A sum of squares for the cluster model in a field on an open chain of five sites

Each site has a spin ½ with Pauli matrices X, Y, Z, and a string is a product of these. Enclose the lowest eigenvalue E₀ of
  (a) H = −X₁Z₂ − Z₁X₂Z₃ − Z₂X₃Z₄ − Z₃X₄Z₅ − Z₄X₅ − Y₁ − 3Y₂ − Y₃ − 3Y₄ − Y₅
  (b) H = −3X₁Z₂ − 3Z₁X₂Z₃ − 3Z₂X₃Z₄ − 3Z₃X₄Z₅ − 3Z₄X₅ − Y₁ − Y₂ − Y₃ − Y₄ − Y₅

Bounds are rounded outwards (lower ones down, upper ones up). Unless stated otherwise, percentages come from the rounded numbers as printed.

(a) Giving each term its own lowest eigenvalue, E₀ ≥ −14. The aim is to write the energy as a constant plus squares A†A, whose means cannot be negative. H is unchanged by the site permutation (1 5)(2 4). Average the ground state over the group that this generates, and write ≃ between operators that then have equal means. Then H ≃ −2X₁Z₂ − 2Z₁X₂Z₃ − Z₂X₃Z₄ − 2Y₁ − 6Y₂ − Y₃. In A†A, two strings with real coefficients leave a cross term only if they commute, and a relative factor i reverses that. Take
  A₁ = 5Y₁ − 5Y₂ + X₁X₃Z₄ + Z₁Y₂Y₃Z₄
    A₁² = 52 − 50Y₁Y₂ − 10X₁Y₂X₃Z₄ − 10Z₁Y₃Z₄ + 2Y₁Y₂Z₃
  A₂ = 5 − 3Y₃ − 2Y₁Y₂Z₃
    A₂² = 38 − 30Y₃ − 20Y₁Y₂Z₃
  A₃ = 12 − 3X₁Z₂ − 3Z₁X₂Z₃ − 3Y₁ − 9Y₂ + 2iX₂X₃Z₄
    A₃†A₃ = 256 − 72X₁Z₂ − 72Z₁X₂Z₃ − 72Y₁ − 216Y₂ + 18Y₁Y₂Z₃ + 12X₁Y₂X₃Z₄ + 12Z₁Y₃Z₄ + 54Y₁Y₂ − 36Z₂X₃Z₄
Let W = A₁² + A₂² + A₃†A₃, and compare it with the energy term by term:
operator | coefficient in W | in 36H
X₁Z₂ | −72 | −72
Z₁X₂Z₃ | −72 | −72
Z₂X₃Z₄ | −36 | −36
Y₁ | −72 | −72
Y₂ | −216 | −216
Y₃ | −30 | −36
Y₁Y₂ | −50 + 54 = 4 | 0
X₁Y₂X₃Z₄ | −10 + 12 = 2 | 0
Z₁Y₃Z₄ | −10 + 12 = 2 | 0
Y₁Y₂Z₃ | 2 − 20 + 18 = 0 | 0
1 | 52 + 38 + 256 = 346 | 0
So 36H ≃ W − 346 − 6Y₃ − 4Y₁Y₂ − 2X₁Y₂X₃Z₄ − 2Z₁Y₃Z₄. As ⟨W⟩ ≥ 0 and no string's mean exceeds 1 in size, E₀ ≥ (−346 − 6 − 4 − 2 − 2)/36 = −10.

For an upper bound, take these blocks side by side (unnormalized, with Z = 1 on ↑):
  7|↑↑↑⟩ + (1 + 4i)|↑↑↓⟩ + (3 + 6i)|↑↓↑⟩ + (−4 + i)|↑↓↓⟩ + (3 + 6i)|↓↑↑⟩ + (−4 + i)|↓↑↓⟩ − 7|↓↓↑⟩ + (−1 − 4i)|↓↓↓⟩ on sites 1, 2 and 3, with ⟨Y₁⟩ = ⟨Y₂⟩ = 59/64, ⟨Y₃⟩ = 55/64, ⟨Z₃⟩ = 15/32, ⟨X₁Z₂⟩ = ⟨Z₁X₂Z₃⟩ = 21/64, ⟨Z₂X₃⟩ = 0
  3|↑↑⟩ + (1 + 3i)|↑↓⟩ + (1 + 3i)|↓↑⟩ − 3|↓↓⟩ on sites 4 and 5, with ⟨Y₄⟩ = ⟨Y₅⟩ = 18/19, ⟨Z₄⟩ = 0, ⟨X₄Z₅⟩ = ⟨Z₄X₅⟩ = 6/19
A term's mean is the product of its parts' means in the blocks. This gives ⟨H⟩ = −21/64 − 21/64 − (15/32)·(6/19) − 6/19 − 59/64 − 3·(59/64) − 55/64 − 3·(18/19) − 18/19 ≤ −9.4564.

Hence −10 ≤ E₀ ≤ −9.4564, a gap of 5.7% of the trial energy's depth below the spectrum's mean (at 0). Numerically (uncertified) E₀ ≈ −9.6305, so the lower bound has 68% of the slack. Of the unrounded lower bound's slack in the ground state, in shares rounded to add up, the squares in turn hold 22%, 26%, 16%, and the leftover terms 36%.

(b) Term by term, E₀ ≥ −20. Average as before. Then H ≃ −6X₁Z₂ − 6Z₁X₂Z₃ − 3Z₂X₃Z₄ − 2Y₁ − 2Y₂ − Y₃. Take
  A₁ = 10 − 5Z₂X₃Z₄ − 2Y₃ + Z₃ − 2iZ₂Y₃Z₄ − 6Y₁Y₂Z₃
    A₁†A₁ = 170 − 104Z₂X₃Z₄ − 40Y₃ − 120Y₁Y₂Z₃ − 60Y₁X₂Y₃Z₄ − 12Y₁Y₂
  A₂ = 6 − 3Z₃X₄Z₅ − 3Z₄X₅ − Y₄ − Y₅
    A₂² = 56 − 36Z₃X₄Z₅ − 36Z₄X₅ − 12Y₄ − 12Y₅ + 18Z₃Y₄Y₅ + 2Y₄Y₅ ≃ 56 − 36Z₁X₂Z₃ − 36X₁Z₂ − 12Y₂ − 12Y₁ + 18Y₁Y₂Z₃ + 2Y₁Y₂
Let W = 3A₁†A₁ + 20A₂²:
operator | in W | in 120H
X₁Z₂ | 20·(−36) = −720 | −720
Z₁X₂Z₃ | 20·(−36) = −720 | −720
Z₂X₃Z₄ | 3·(−104) = −312 | −360
Y₁ | 20·(−12) = −240 | −240
Y₂ | 20·(−12) = −240 | −240
Y₃ | 3·(−40) = −120 | −120
Y₁Y₂Z₃ | 3·(−120) + 20·18 = 0 | 0
Y₁X₂Y₃Z₄ | 3·(−60) = −180 | 0
Y₁Y₂ | 3·(−12) + 20·2 = 4 | 0
1 | 3·170 + 20·56 = 1630 | 0
So 120H ≃ W − 1630 − 48Z₂X₃Z₄ + 180Y₁X₂Y₃Z₄ − 4Y₁Y₂. Thus E₀ ≥ (−1630 − 48 − 180 − 4)/120 = −931/60 ≥ −15.5167.

For an upper bound, take the state with X₁Z₂ = Z₁X₂Z₃ = Z₂X₃Z₄ = Z₄X₅ = Z₃X₄Z₅ = 1. Only products of the fixed strings have nonzero means, so ⟨Y₁⟩ = ⟨Y₂⟩ = ⟨Y₃⟩ = ⟨Y₄⟩ = ⟨Y₅⟩ = 0. This gives ⟨H⟩ = −3 − 3 − 3 − 3 − 3 = −15.

Hence −15.5167 ≤ E₀ ≤ −15, a gap of 3.4% of the trial energy's depth below the spectrum's mean (at 0). Numerically E₀ ≈ −15.3487, so the upper bound has 67% of the slack. The squares hold 34%, 26%, and the leftover terms 40%.